Searching for the best lower bound from a fixed number of operators: one C–C σ bond and one lone pair of crotonaldehyde with its C3–C4 bond stretched to 2.45 Å

Crotonaldehyde (C₄H₆O, SMILES C/C=C/C=O, with its heavy atoms numbered from the left), with its C3–C4 bond stretched from 1.46 to 2.45 Å. We keep 4 electrons in 3 localized RHF/6-31G orbitals, and freeze the other 34. Filled in the mean field: 1 = sp(O), 2 = σ(C3–C4). Empty: 3 = σ*(C3–C4).

Let a_p and b_p remove an up and a down electron from orbital p, and E_pq = a_p†a_q + b_p†b_q. Then H = Σ h_pq E_pq + ½ Σ (pq|rs) (E_pq E_rs − δ_qr E_ps) is defined by these rounded integrals, with h_pq = h_qp and (pq|rs) = (qp|rs) = (rs|pq). Any others are set to zero. That can drop small repulsion integrals, apart from their mean field, which we add to h. With that and the rounding, this H is only a model of the active space. Energies are in millihartree.
h11 = −2203, h22 = −1360, h33 = −1148, h12 = 26, h13 = 13, h23 = 137
(11|11) = 884, (11|22) = 229, (11|33) = 284, (22|22) = 468, (22|33) = 455, (33|33) = 481
(13|13) = 16, (23|23) = 153
(11|12) = −2, (11|13) = −35, (11|23) = −61, (22|12) = −4, (22|13) = 15, (22|23) = −16, (33|12) = −3, (33|13) = 12, (33|23) = 2
(12|13) = −2, (12|23) = 9

E₀ is the lowest energy of this finite-basis H for N↑ = 2 up and N↓ = 2 down electrons. Write u_p = a_p†a_p and d_p = b_p†b_p for the occupations. ⟨H⟩ is linear in the moments, the expectation values of normal-ordered products, which make up the reduced density matrices (RDMs). As H is real, we can take the state to be real, so that a product and its adjoint have the same moment. We also average every state over exchanging up and down, so that ⟨d1⟩ = ⟨u1⟩ and so on. Minimizing ⟨H⟩ over all values of the moments that meet a chosen set of necessary conditions is a semidefinite program, and gives a lower bound (the variational 2-RDM method, or bootstrap).

The N-representability conditions that we impose are:
- Sum rules: ⟨(N↑ − 2)X⟩ = ⟨(N↓ − 2)X⟩ = 0, where X is 1, a_p†a_q or b_p†b_q.
- Box bounds: a product of occupations has a moment between 0 and 1, and any other moment is within ±0.5.
- ⟨A†A⟩ ≥ 0 for each single operator A that is a product of one or two creators or annihilators.
- The square O†O has ⟨O†O⟩ ≥ 0 for every real combination O of the operators in a chosen basis, so that their moment matrix ⟨A†B⟩ is positive semidefinite. It has a block for each way of changing N↑ and N↓, up to exchanging them: a†a (with b†b and 1), a†b, aa, ba, a†a†, a†b†, a and a†. Complete blocks give the P (pair), Q (hole pair) and G (particle–hole) conditions. With only two holes, Q alone would already be exact.

This H is small enough to diagonalize, so we do that first. To make a trial state, we take the main kets of the exact lowest state, and optimize and round their amplitudes. This trial state, which we don't normalize, gives an upper bound. In its kets, pq creates the singlet pair a_p†b_q† + a_q†b_p†, and pp creates a_p†b_p†.
ψ = 100|11 22⟩ − 23|11 33⟩ − |22 33⟩
Its energy is U ≈ −4893.524, and its correlation energy, counted from its first ket, is 36. The orbitals hold 2.00, 1.90 and 0.10 electrons. By the gap we mean U minus the lower bound, and by a gain or loss a rise or fall of the lower bound. We also solve with complete blocks beforehand, and use that bound and E₀ to judge our progress and decide when to stop.

We start with an empty basis. The bound is then −5591.

We may add 11 operators, and want the smallest gap. We first choose them greedily. At each step we look for single operators or small groups that would rule out the current minimizer, and shortlist them, mainly by cheap estimates that use ψ. We try each candidate by solving again, and keep the one that raises the bound most per operator. Those that we show or work through are picked afterwards: the winner, and a sample that favours large gains and violations. Choices are made before rounding, and ties or very near ties are broken arbitrarily. Gains, losses and computed bounds follow from the rounded gaps, so a very small gain or loss shows as zero. Moments, matrix entries, weights and other diagnostics are each rounded from unrounded values, so they can disagree in the last digits, or show as zero when small. Numbers are computed in floating point unless they are called proved. Proved bounds are rounded outwards, and the windows between them come from the printed numbers, as do percentages. By the minimizer we mean the optimal moments, taken near their analytic centre if they aren't unique.

The dual solution is a certificate: it writes ⟨H⟩ as the bound plus nonnegative terms, such as weighted squares. A term's slack is its value in ψ, so the slacks add up to the gap and show where the bound, or ψ, falls short. In a tight certificate, an operator's square can therefore have a large weight only if the operator nearly annihilates ψ. A certificate's split into squares isn't unique, so squares that we quote in different places can come from different splits.

Step 1. The gap is 697. We try 22 candidates, and show 9.
(a) The minimizer has ⟨a2†b3†b2a3⟩ = −0.5 (0.00 in ψ; coefficient 306 in ⟨H⟩, counting every term with this moment) and ⟨u2d3⟩ = 0. For O = b3a2 + b2a3,
⟨O†O⟩ = 2⟨u2d3⟩ + 2⟨a2†b3†b2a3⟩ = 0.00 − 1.00 = −1.00, against less than 0.01 in ψ.
Adding b3a2 and b2a3 would constrain ⟨a2†b3†b2a3⟩, whose box-bound term has slack 153. They gain 153.
(b) The minimizer has ⟨u3⟩ = 0 and ⟨u2u3⟩ = 0. For O = a2†a3 + b2†b3,
⟨O†O⟩ = 2[⟨u3⟩ − ⟨u2u3⟩] + 2⟨a2†b3†b2a3⟩ = 0.00 − 1.00 = −1.00, against 0.10 in ψ.
Adding a2†a3 and b2†b3 would constrain ⟨a2†b3†b2a3⟩, whose box-bound term has slack 153. They gain 153.
(c) The minimizer has ⟨d3a2†a3⟩ = −0.5 (0.00 in ψ; coefficient 8 in ⟨H⟩), ⟨d2a2†a3⟩ = −0.5 (0.00 in ψ; coefficient −64 in ⟨H⟩), ⟨u2d2⟩ = 1, ⟨u3d3⟩ = 0 and ⟨a2†b2†b3a3⟩ = −0.5. For O = b3a2 + b2a3 + b3a3 + 0.6 b2a2,
⟨O†O⟩ = 2⟨u2d3⟩ + ⟨u3d3⟩ + 0.36⟨u2d2⟩ + 2⟨a2†b3†b2a3⟩ + 4⟨d3a2†a3⟩ + 2.4⟨d2a2†a3⟩ + 1.2⟨a2†b2†b3a3⟩ = 0.36 (diagonal) − 4.80 (cross terms) = −4.44, against 0.13 in ψ.
Adding b2a2, b3a2, b2a3 and b3a3 would constrain ⟨a2†b3†b2a3⟩, ⟨a2†b2†b3a3⟩, ⟨d3a2†a3⟩ and ⟨d2a2†a3⟩, whose box-bound terms have slack 153 + 86 + 82 + 46 = 367. They gain 397.
Gains from other candidates: a2†b2 and a3†b3 → 153; a2†b3 and a3†b3 → 82; b3a2, b2a3 and b3a3 → 235; a1†b1†, a1†b3†, a2†b1† and a3†b1† → 289; a1†b1†, a1†b3† and a3†b1† → 151; a2†b3† and a3†b2† → 153.
We keep b2a2, b3a2, b2a3 and b3a3. To see why b3a3 and b2a2 go together, note that b3a3|11 33⟩ = b2a2|11 22⟩. These kets have amplitudes −23 and 100 in ψ, so they cancel in b3a3 + 0.23 b2a2. Its square averages to 0.00010 in ψ, against 0.050 for b3a3 alone. The new certificate has b2a2 in the square of b3a3 + 0.24 b2a2 + 0.15 b3a2 + 0.15 b2a3, with weight 647, and its cross terms with b2a2 supply all of the coefficient 306 of ⟨a2†b2†b3a3⟩ in ⟨H⟩.

Step 2. The gap is 300. We try 22 candidates, and show 9.
Terms with most slack, taking at most one from each block: 102(0.5 − ⟨d1a1†a3⟩) has 51; 98(0.5 + ⟨d2a1†a3⟩) has 49.
(a) The minimizer has ⟨d1a1†a3⟩ = 0.5 (0.00 in ψ; coefficient −140 in ⟨H⟩), ⟨a1†a3⟩ = −0.25 (0.00 in ψ; coefficient 52 in ⟨H⟩), ⟨u1⟩ = 1, ⟨u3⟩ = 0.05, ⟨u1d1⟩ = 1 and ⟨u1d3⟩ = 0.05. For O = a1†b1† − a1†b3†,
⟨O†O⟩ = [1 − 2⟨u1⟩ + ⟨u1d1⟩] + [1 − ⟨u1⟩ − ⟨u3⟩ + ⟨u1d3⟩] − 2[⟨d1a1†a3⟩ − ⟨a1†a3⟩] = 0.00 + 0.00 − 1.50 = −1.50, against less than 0.01 in ψ.
Adding a1†b1† and a1†b3† would constrain ⟨d1a1†a3⟩, whose box-bound term has slack 51. They gain 135.
(b) The minimizer has ⟨d3a1†a2⟩ = −0.5 (0.00 in ψ; coefficient −12 in ⟨H⟩) and ⟨u2d3⟩ = 0.00. For O = b1a3 + b2a3,
⟨O†O⟩ = ⟨u1d3⟩ + ⟨u2d3⟩ + 2⟨d3a1†a2⟩ = 0.05 + 0.00 − 1.00 = −0.95, against 0.050 in ψ.
Adding b1a3 would constrain ⟨d3a1†a3⟩, ⟨a1†b3†b2a2⟩ and ⟨d3a1†a2⟩, whose box-bound terms have slack 43 + 18 + 2 = 63. It gains 60.
(c) For O = a1†b1† − a3†b1†,
⟨O†O⟩ = [1 − 2⟨u1⟩ + ⟨u1d1⟩] + [1 − ⟨u1⟩ − ⟨u3⟩ + ⟨u1d3⟩] − 2[⟨d1a1†a3⟩ − ⟨a1†a3⟩] = 0.00 + 0.00 − 1.50 = −1.50, against less than 0.01 in ψ.
Adding a1†b1† and a3†b1† would constrain ⟨d1a1†a3⟩, whose box-bound term has slack 51. They gain 135.
Gains from other candidates: u3 and b1†b3 → 43; a1†b1, a1†b3 and a3†b3 → 157; b1a1 → 16; b2a1 → 63; b3a1 → 60; a2†b1† and a2†b3† → 49.
We keep a1†b1† and a1†b3†. Since a1†b1† puts an electron into the nearly full sp(O), it nearly annihilates ψ, and its square averages to only 0.0001 there. The new certificate has a1†b1† in the square of a1†b1† − 0.27 a1†b3†, with weight 372.

In tables, O combines the new operators, and perhaps some already in the basis, so that its square has a negative average at the minimizer.

Steps 3 to 7, showing only what we keep:
step | gap | add | O | ⟨O†O⟩ | in ψ | gain
3 | 164.6 | a1†b2† | a1†b2† − a1†b3† | −0.52 | 0 | 44.6
4 | 120.0 | a2†b3† | a1†b1† − a2†b3† | −1.0 | <0.01 | 22.0
5 | 98.0 | a2†b2† | a1†b3† + a2†b2† | −0.95 | 0.050 | 53.9
6 | 44.1 | a3†b1† | a1†b3† + a3†b1† | −1.0 | 0 | 20.0
7 | 24.10 | a3†b3† | a1†b1† + 0.4 a3†b3† | −0.25 | 0.14 | 15.98

With 11 operators added, the bound is −4901.64 and the gap is 8.12.

Later choices can make earlier ones redundant, so we next try swaps. We take out each of the added operators in turn, try up to 20 likely others in its place, and list the best of them. For up to seven rounds we make the best swap, unless it gains very little. After the first round, a table may show only the best swap and a random sample of the others.

Swap 1. The gap is 8.12.
Slack in each block or other part of the certificate, leaving out any that rounds to zero: box bounds 8.0, a†b† 0.1.
Terms with most slack: 16(0.5 − ⟨d3a1†a3⟩) has 8.0.
take out | gap without it | put in | gap then
b2a2 | 8.12 | a3†b2† | 0.102
b3a2 | 161.1 | a3†b2† | 0.102
b2a3 | 161.1 | a3†b2† | 0.102
b3a3 | 8.12 | a3†b2† | 0.102
a1†b1† | 156.8 | b2a1 | 73.4
a1†b2† | 66.1 | a2†b1† | 18.12
a1†b3† | 58.1 | a3†b2† | 16.11
a2†b2† | 62.1 | b3a1 | 9.40
a2†b3† | 64.1 | a3†b2† | 18.12
a3†b1† | 28.12 | a2†b1† | 16.12
a3†b3† | 24.10 | b1a1 | 8.49
Without b2a2, the minimizer has ⟨a1†a3⟩ = 0.50 (0.00 in ψ; coefficient 52 in ⟨H⟩), ⟨u1⟩ = 1.00, ⟨u2⟩ = 0.95, ⟨u3⟩ = 0.05, ⟨u1d2⟩ = 0.95, ⟨u2d3⟩ = 0.00 and ⟨d2a1†a3⟩ = 0.00. For O = a1†b2† + a3†b2†,
⟨O†O⟩ = [1 − ⟨u1⟩ − ⟨u2⟩ + ⟨u1d2⟩] + [1 − ⟨u2⟩ − ⟨u3⟩ + ⟨u2d3⟩] + 2[⟨d2a1†a3⟩ − ⟨a1†a3⟩] = 0.00 + 0.00 − 1.00 = −1.00, against 0 in ψ.
We swap b2a2 for a3†b2†.

Swap 2. The gap is 0.102.
Slack by part: a†b† 0.102.
take out | gap without it | put in | gap then
b3a2 | 0.102 | a2†b1† | 0.102
b2a3 | 0.102 | a2†b1† | 0.102
b3a3 | 0.102 | a2†b1† | 0.102
a1†b1† | 144.0 | b3a1 | 32.4
a1†b2† | 68.9 | a2†b1† | 0.102
a1†b3† | 19.00 | a2†b1† | 16.10
a2†b2† | 171.6 | b2a2 | 54.1
a2†b3† | 18.12 | a2†b1† | 0.123
a3†b1† | 20.10 | a2†b1† | 16.10
a3†b2† | 8.12 | a2†b1† | 0.123
a3†b3† | 137.5 | b2a2 | 18.05
These swaps would gain very little, if anything, so we stop.

A greedy search favours the blocks that it has already opened. So for each block that lacks more than 3 operators at the start, we also try filling it first, and using the others only once it stops gaining. In both stages we undo any last steps that gain little per operator. These are the operators picked, with the gap after each:
Block a†a first: a2†a3 and b2†b3 → 544; a3†a2 → 431; u3 → 350; a1†a2 → 262.3; u1, u2 and b1†b3 → 62.6; b1†b2 → 40.6; a3†a1 → 20.83; a1†a3 → 4.83.
Block a†b first: a1†b1, a1†b2 and a1†b3 → 428; a2†b2, a2†b3 and a3†b3 → 141.5; a3†b2 → 20.01; a3†b1 → 0.196; a2†b1 → 0.176; a1†b1† and a3†b3† → 0.105.
Block ba first: b2a2, b3a2, b2a3 and b3a3 → 300; b2a1 → 237.1; b3a1 → 152.0; b1a1 → 87.7; b1a3 → 65.8; a1†b2†, a3†b1† and a3†b2† → 32.1.
Block a†b† first: a2†b3† and a3†b2† → 544; a1†b2† and a1†b3† → 343; a1†b1† → 247.5; a2†b2† → 157.5; a3†b3† → 20.10; a3†b1† → 0.102.
We also try a beam search, with a tighter shortlist. It extends each basis by only its most promising candidates, and keeps the best four such bases of each size, counting those with equal gaps as one. It picks these, with the gap after each: a2†a3 and b2†b3 → 544; a3†a2 → 431; d3 → 352; a1†a3, d1 and d2 → 85.1; b1†b2 → 45.0; b1†b3 → 29.04; b3†b1 → 13.22; a1†a2 → 5.23.

We can also work downwards, by completing blocks and then repeatedly dropping the new operators that the certificate needs least, until few enough are left:
blocks completed | new operators | gap with them all | left after pruning | gap
a†a | 19 | 2.309 | 1, a1†a2, a1†a3, a2†a3, a3†a2, u3, d2, b2†b3, b3†b1, b3†b2, d3 | 22.33
all | 58 | 0.102 | a1†b3, a3†b1, a1†b1†, a1†b2†, a1†b3†, a2†b1†, a2†b2†, a2†b3†, a3†b1†, a3†b2†, a3†b3† | 0.102

The best choice that we kept is b3a2, b2a3, b3a3, a1†b1†, a1†b2†, a1†b3†, a2†b2†, a2†b3†, a3†b1†, a3†b2† and a3†b3†, with a gap of 0.102 against the greedy 8.12. It has 10 operators in common with the greedy choice.

Completing every block, which gives all of P, Q and G, would leave a gap of 0.102. Adding the T1 and T2 conditions as well, ⟨O†O + OO†⟩ ≥ 0 for every cubic O, would leave 0.102.

For a proof in whole numbers, we take the conditions that we chose, and leave out operators or split blocks wherever that loses little. We then search for whole numbers near their sum-of-squares certificate for 10⟨H⟩, by lattice reduction and simulated annealing. Each Gram matrix Z below is given by its lower triangle. It is positive semidefinite, since in Gaussian elimination every pivot is positive, and so Σ Z_AB ⟨A†B⟩ ≥ 0.

a1†b1†: 22193
a1†b2†: −320 19804
a1†b3†: −471 −1280 7314
a3†b1†: −449 −40 160 7210
a2†b2†: 0 −360 0 180 6607
a2†b3†: −79 180 −148 0 −220 3149
a3†b2†: 39 80 0 −192 −160 1530 3093
a3†b3†: 160 0 −6 26 1530 −20 0 357
Pivots: 22193, 19799, 7220, 7198, 6596, 3137, 2343, 0.65

Sum rules: (N↑ − 2)(10665 + 2121 u1 − 120 a1†a2 + 240 a1†a3 + 2459 u2 − 2360 a2†a3 + 3239 u3 − 13297 d1 + 560 b1†b2 + 440 b1†b3 − 1927 d2 + 120 b2†b3 + 4453 d3)
Subtract the averages of all these from 10⟨H⟩. For example, these coefficients of 10⟨H⟩ split as follows:
⟨a1†a2⟩: 1040 = 2040 (a†b†) − 1000 (sum rules)
⟨a1†a3⟩: 520 = 1640 (a†b†) − 1120 (sum rules)
⟨a2†a3⟩: 5480 = 3360 (a†b†) + 2120 (sum rules)
⟨u1a2†a3⟩: −2360 = −2360 (sum rules)
⟨d1a1†a2⟩: −80 = −640 (a†b†) + 560 (sum rules)
⟨d1a1†a3⟩: −1400 = −1840 (a†b†) + 440 (sum rules)
⟨d1a2†a3⟩: −2440 = −2560 (a†b†) + 120 (sum rules)
⟨a1†b1†b3a3⟩: 320 = 320 (a†b†)
⟨a2†b2†b3a3⟩: 3060 = 3060 (a†b†)
The remainder is −48397 − 484⟨u1⟩ − 56⟨u1d1⟩ + 342⟨u2u3⟩ + 332⟨u2d3⟩, which by the box bounds is at least −48937.
So E₀ ≥ −48937/10. The computed bound was −4893.626, so this shorter proof gives up 0.074.

With the trial state, we have proved −4893.700 ≤ E₀ ≤ −4893.524, a window of 0.176, or 0.49% of ψ's correlation energy. Our earlier diagonalization gave E₀ ≈ −4893.626, so the lower bound is off by 0.074 and the upper by 0.102.